A massless particle in a power-law potential: local-energy bounds for a nonlocal operator

In the continuum in three dimensions (ħ = c = 1), H = |p| + V(r), where |p| = √(−∇²) and V = r³. Bound the lowest level E for ℓ = 0, ℓ = 1 and ℓ = 3. Gaps are relative to the kinetic energy.

Bounds are rounded outwards (lower ones down, upper ones up). Gaps come from the printed numbers.

Dividing out r^ℓ turns each sector into the radial problem in D = 3 + 2ℓ dimensions. The kernel of |p| is negative off the diagonal, so Barta's inequality survives: E ≥ inf L, with L = V + (|p|ψ)/ψ, for any positive ψ. Take ψ = z^h Q(z), with z = a²/(a² + r²), h = (D + 1)/2 and a polynomial Q. Since z^h is the Poisson kernel, |p| acts on it by a derivative in a, and further derivatives give |p|z^(h+j) = z^h Tⱼ(z)/a, with T₀ = 2hz − 1 and Tⱼ₊₁ = Tⱼ + [Tⱼ/2 − (1 − z)(hTⱼ + zTⱼ′)]/(h + j). For each number of terms, a is chosen anew and linear programs choose Q, which is rounded to integers, and interval arithmetic proves each infimum. The tables show L at a few radii, the Ritz upper bound from the same functions, and the gap between the two bounds.

For ℓ = 0, D = 3, and the recursion starts with T₀ = −1 + 4z, T₁ = −1/4 − 2z + 6z², T₂ = −1/8 − z/2 − 3z² + 8z³ and T₃ = −5/64 − z/4 − 3z²/4 − 4z³ + 10z⁴.
- a = 1.2 and Q = 1 give L = V + (−5 + 20z)/6 ≥ 1.98, tightest at r ≈ 0.77. This ψ has ⟨|p|⟩ = 5/4 and ⟨V⟩ = 9.216/π ≈ 2.9335.
- a = 1.5 and Q = 1 + 3097z give L = V + (−3101 − 24760z + 74328z²)/(6Q) ≥ 2.07, tightest at r ≈ 0.78.
- a = 2 and Q = 3 − 14z + 17z² give L = V + (−13 + 252z − 1080z² + 1088z³)/(16Q) ≥ 2.23, tightest at r ≈ 0.85.
- a = 1.5 and Q = 7 − 60z + 158z² − 85z³ give L = V + (−327 + 5776z − 49296z² + 102656z³ − 54400z⁴)/(96Q) ≥ 2.288, tightest at r ≈ 0.94.
- a = 1.2 and Q = 95 − 1065z + 4256z² − 6514z³ + 4480z⁴ − 1174z⁵ give L ≥ 2.3427, tightest at r ≈ 0.54 and 1.1.
terms | L(0.15) | L(0.4) | L(0.8) | L(1.5) | L(4) | lower | upper | gap | lower bound's time
1 | 2.45 | 2.23 | 1.99 | 3.84 | 63.44 | 1.98 | 4.184 | 125% | 6 ms
2 | 2.46 | 2.29 | 2.08 | 3.71 | 61.81 | 2.07 | 2.548 | 27% | 0.2 s
3 | 2.55 | 2.42 | 2.24 | 2.82 | 64.21 | 2.23 | 2.458 | 13% | 0.2 s
4 | 2.311 | 2.360 | 2.307 | 2.788 | 62.96 | 2.288 | 2.3674 | 4.5% | 0.3 s
6 | 2.3503 | 2.3484 | 2.3490 | 2.4351 | 63.77 | 2.3427 | 2.3546 | 0.68% | 0.5 s
With up to eight terms Ritz reaches 2.3534, which leaves a gap of 0.61% of the kinetic energy, itself about 1.76.

For ℓ = 1, D = 5, and the recursion starts with T₀ = −1 + 6z, T₁ = −1/6 − 2z + 8z², T₂ = −1/16 − 3z/8 − 3z² + 10z³ and T₃ = −1/32 − 3z/20 − 3z²/5 − 4z³ + 12z⁴.
- a = 1.2 and Q = 1 give L = V + (−5 + 30z)/6 ≥ 3.09, tightest at r ≈ 0.92. This ψ has ⟨|p|⟩ = 25/12 and ⟨V⟩ = 7.3728/π ≈ 2.3468.
- a = 1.5 and Q = 1 + 3369z give L = V + (−375 − 4488z + 17968z²)/Q ≥ 3.16, tightest at r ≈ 0.90.
- a = 2 and Q = 6 − 25z + 27z² give L = V + (−169 + 3642z − 13488z² + 12960z³)/(96Q) ≥ 3.37, tightest at r ≈ 0.94.
- a = 1.5 and Q = 73 − 340z − 234z² + 3173z³ − 4158z⁴ + 1596z⁵ give L ≥ 3.458, tightest at r ≈ 0.56 and 1.1.
- With four terms the search removed under 15% of the error, so no bound is listed.
terms | L(0.15) | L(0.5) | L(1) | L(2) | L(5) | lower | upper | gap | lower bound's time
1 | 4.09 | 3.55 | 3.12 | 8.49 | 124.4 | 3.09 | 4.431 | 52% | 5 ms
2 | 3.84 | 3.47 | 3.20 | 8.28 | 122.8 | 3.16 | 3.630 | 18% | 0.1 s
3 | 3.80 | 3.58 | 3.37 | 3.83 | 125.4 | 3.37 | 3.616 | 9.5% | 0.3 s
6 | 3.629 | 3.462 | 3.460 | 3.664 | 125.2 | 3.458 | 3.4743 | 0.63% | 0.5 s
With up to eight terms Ritz reaches 3.4734, which leaves a gap of 0.59% of the kinetic energy, itself about 2.60.

For ℓ = 3, D = 9, and the recursion starts with T₀ = −1 + 10z, T₁ = −1/10 − 2z + 12z², T₂ = −1/40 − z/4 − 3z² + 14z³ and T₃ = −1/112 − z/14 − 3z²/7 − 4z³ + 16z⁴.
- a = 1.2 and Q = 1 give L = V + (−5 + 50z)/6 ≥ 5.02, tightest at r ≈ 1.1. This ψ has ⟨|p|⟩ = 15/4 and ⟨V⟩ = 196608/(30625π) ≈ 2.0435.
- a = 1.5 and Q = 1 + 3769z give L = V + (−3779 − 75280z + 452280z²)/(15Q) ≥ 5.09, tightest at r ≈ 1.1.
- a = 2 and Q = 8 − 31z + 31z² give L = V + (−227 + 5370z − 18600z² + 17360z³)/(80Q) ≥ 5.316, tightest at r ≈ 1.1.
- a = 1.5 and Q = 82 − 572z + 1297z² − 842z³ − 246z⁴ + 305z⁵ give L ≥ 5.396, tightest at r ≈ 0.72, 1.2 and 1.8.
- With four terms the search removed under 15% of the error, so no bound is listed.
terms | L(0.2) | L(0.6) | L(1.2) | L(2.5) | L(6) | lower | upper | gap | lower bound's time
1 | 7.28 | 6.05 | 5.06 | 16.35 | 215.5 | 5.02 | 5.794 | 19% | 5 ms
2 | 6.47 | 5.70 | 5.16 | 16.16 | 214.0 | 5.09 | 5.506 | 10% | 0.1 s
3 | 6.027 | 5.634 | 5.330 | 16.98 | 216.3 | 5.316 | 5.5753 | 6.4% | 0.3 s
6 | 6.265 | 5.419 | 5.396 | 16.65 | 216.2 | 5.396 | 5.4141 | 0.45% | 0.5 s
With up to eight terms Ritz reaches 5.4134, which leaves a gap of 0.43% of the kinetic energy, itself about 4.06.

The step from ℓ = 0 to ℓ = 1 is between 1.104 and 1.131.